Sturmian bounds for LiH₅⁷⁺ as a piece of the diamond lattice

Nuclei 1–6, of charges 1, 3, 1, 1, 1, 1, are fixed at (0,1,2), (1,0,1), (2,1,0), (2,3,2), (3,2,1) and (4,3,0), in units of 0.6/√3. An electron in ℝ³, at distances r₁, …, r₆ from them, has H = −½Δ − 1/r₁ − 3/r₂ − 1/r₃ − 1/r₄ − 1/r₅ − 1/r₆ in atomic units. We enclose its ground energy E.

Bounds are rounded outwards (lower ones down, upper ones up), and the ratios Mv/v up for E's lower bound and down for its upper one. Gaps and percentages of −E come from the printed bounds.

The point group is C₁, and no two sites are equivalent. The table gives the distances Rᵢⱼ, the potential of the other charges Zⱼ, and ⟨H⟩ (rounded up) in each nucleus's own 1s orbital. Distances, overlaps and matrices are shown rounded, but used unrounded.
site | to 1 | to 2 | to 3 | to 4 | to 5 | to 6 | Σ Zⱼ/Rᵢⱼ | 1s energy
1 | 0 | 0.6 | 0.980 | 0.980 | 1.15 | 1.70 | 8.50 | −5.78
2 | 0.6 | 0 | 0.6 | 1.15 | 0.980 | 1.51 | 5.89 | −10.1
3 | 0.980 | 0.6 | 0 | 0.980 | 0.6 | 0.980 | 9.73 | −6.16
4 | 0.980 | 1.15 | 0.980 | 0 | 0.6 | 0.980 | 7.34 | −5.61
5 | 1.15 | 0.980 | 0.6 | 0.6 | 0 | 0.6 | 8.93 | −5.98
6 | 1.70 | 1.51 | 0.980 | 0.980 | 0.6 | 0 | 6.28 | −5.11
Site 2 gives E ≤ −10.1, and merging all 8 units of charge gives E ≥ −32.

In the inner product of −½Δ + k²/2, k/rᵢ = Σₙ Pᵢₙ/n, where Pᵢₙ projects on the n² Sturmians of shell n about site i (hydrogen orbitals, all with exponent k). So H ≥ −k²/2 exactly when K = Σ ZᵢPᵢₙ/n is at most k (Birman–Schwinger). Past shell N, replacing 1/n by 1/(N+1) raises K and gives a lower bound on E, while replacing it by 0 gives an upper bound. As Σₙ Pᵢₙ = 1, either leaves a finite matrix.

For N = 1, K ≤ 4 + ½Σ ZᵢPᵢ₁, and that sum's nonzero eigenvalues are those of Mᵢⱼ = S(Rᵢⱼ)Zⱼ, with the overlap S(R) = (1+kR)e^(−kR). For a positive v, the top one lies between the least and greatest (Mv)ᵢ/vᵢ (Collatz–Wielandt). At k = 5.6, S(0.6) = 0.151, S(0.980) = 0.027, S(1.15) = 0.012, S(1.51) = 0.0020 and S(1.70) = 0.00078. Here are M and a v:
M | 1 | 2 | 3 | 4 | 5 | 6 | v | Mv/v
1 | 1 | 0.454 | 0.027 | 0.027 | 0.012 | 0.001 | 1 | 1.976
2 | 0.151 | 3 | 0.151 | 0.012 | 0.027 | 0.002 | 2 | 3.172
3 | 0.027 | 0.454 | 1 | 0.027 | 0.151 | 0.027 | 1 | 2.141
4 | 0.027 | 0.036 | 0.027 | 1 | 0.151 | 0.027 | 1 | 1.304
5 | 0.012 | 0.081 | 0.151 | 0.151 | 1 | 0.151 | 1 | 1.628
6 | 0.001 | 0.006 | 0.027 | 0.027 | 0.151 | 1 | 1 | 1.219
So K ≤ 4 + 3.172/2 ≤ 5.6, and E ≥ −15.68.
For the upper bound, K ≥ Σ ZᵢPᵢ₁. At k = 3.45, S(0.6) = 0.387, S(0.980) = 0.149, S(1.15) = 0.094, S(1.51) = 0.034 and S(1.70) = 0.020. Here are M and a v:
M | 1 | 2 | 3 | 4 | 5 | 6 | v | Mv/v
1 | 1 | 1.162 | 0.149 | 0.149 | 0.094 | 0.020 | 4 | 3.951
2 | 0.387 | 3 | 0.387 | 0.094 | 0.149 | 0.034 | 9 | 3.461
3 | 0.149 | 1.162 | 1 | 0.149 | 0.387 | 0.149 | 5 | 3.533
4 | 0.149 | 0.283 | 0.149 | 1 | 0.387 | 0.149 | 2 | 3.599
5 | 0.094 | 0.447 | 0.387 | 0.387 | 1 | 0.387 | 3 | 3.500
6 | 0.020 | 0.102 | 0.149 | 0.149 | 0.387 | 1 | 1 | 4.200
So K reaches 3.461 ≥ 3.45, and E ≤ −5.95125.

More shells, with k tuned, give these bounds in interval arithmetic.
N | functions | tail 8/(N+1) | lower | upper | gap/(−E) | time
1 | 6 | 4 | −15.4 | −6.0 | 90% | 20 ms
2 | 30 | 8/3 | −12.0 | −8.2 | 36% | 20 ms
3 | 84 | 2 | −11.1 | −9.5 | 15% | 20 ms
4 | 180 | 8/5 | −10.75 | −10.06 | 6.6% | 50 ms
6 | 546 | 8/7 | −10.61 | −10.38 | 2.2% | 0.3 s
8 | 1224 | 8/9 | −10.561 | −10.462 | 0.94% | 2.3 s
9 | 1710 | 4/5 | −10.552 | −10.479 | 0.70% | 4.7 s
From N = 6 to 9 the gap falls like N^−2.8. The upper bound passes site 2's −10.1 by N = 6. An uncertified Ritz calculation in 303 Gaussians gives −10.524.

A cut only misprices the weight beyond it. Here, uncertified, are the N = 9 trial state's weights ⟨Pᵢₙ⟩ in percent, the Gaussians' ⟨1/rᵢ⟩ = −∂E/∂Zᵢ, and the same derivative of the N = 2 lower bound.
site | n=1 | 2 | 3 | 4 | 5 | 6 | n>6 | ⟨1/rᵢ⟩ | at N=2
1 | 15.8 | 42.2 | 30.0 | 5.5 | 2.5 | 1.1 | 2.9 | 1.63 | 1.90
2 | 76.8 | 19.3 | 3.1 | 0.5 | 0.1 | 0.1 | 0.1 | 2.95 | 4.09
3 | 24.2 | 43.9 | 21.6 | 4.3 | 2.2 | 1.1 | 2.7 | 1.82 | 1.96
4 | 2.9 | 14.5 | 31.4 | 26.8 | 9.4 | 5.1 | 9.9 | 1.02 | 1.46
5 | 7.5 | 23.4 | 33.9 | 18.8 | 5.9 | 3.5 | 7.0 | 1.23 | 1.53
6 | 0.6 | 4.5 | 15.6 | 26.8 | 22.7 | 10.2 | 19.6 | 0.756 | 1.41
So ⟨−½Δ⟩ ≈ −10.52 + 1.63 + 3×2.95 + 1.82 + 1.02 + 1.23 + 0.756 ≈ 4.8. Cutting only some sites from 6 shells to 2 drops the lower bound from −10.61 to −11.02 for {6} (3.9% of −E), −10.86 for {4} (2.4%), −10.79 for {5} (1.7%), −10.68 for {1} (0.67%), −10.67 for {3} (0.57%) and −10.62 for {2} (0.095%).

Taking one nucleus away, with the others fixed, releases its repulsion less the rise in E:
removed | N | new E | repulsion lost | net energy released
1 | 8 | [−9.028, −8.938] | [8.500, 8.501] | [6.88, 7.05]
2 | 10 | [−5.1712, −5.1674] | [17.659, 17.660] | [12.274, 12.353]
3 | 8 | [−8.86, −8.75] | [9.728, 9.729] | [7.92, 8.11]
4 | 8 | [−9.570, −9.483] | [7.339, 7.340] | [6.27, 6.44]
5 | 8 | [−9.390, −9.293] | [8.932, 8.933] | [7.67, 7.85]
6 | 8 | [−9.808, −9.743] | [6.283, 6.284] | [5.47, 5.62]
Losing nucleus 2 provably releases most among these.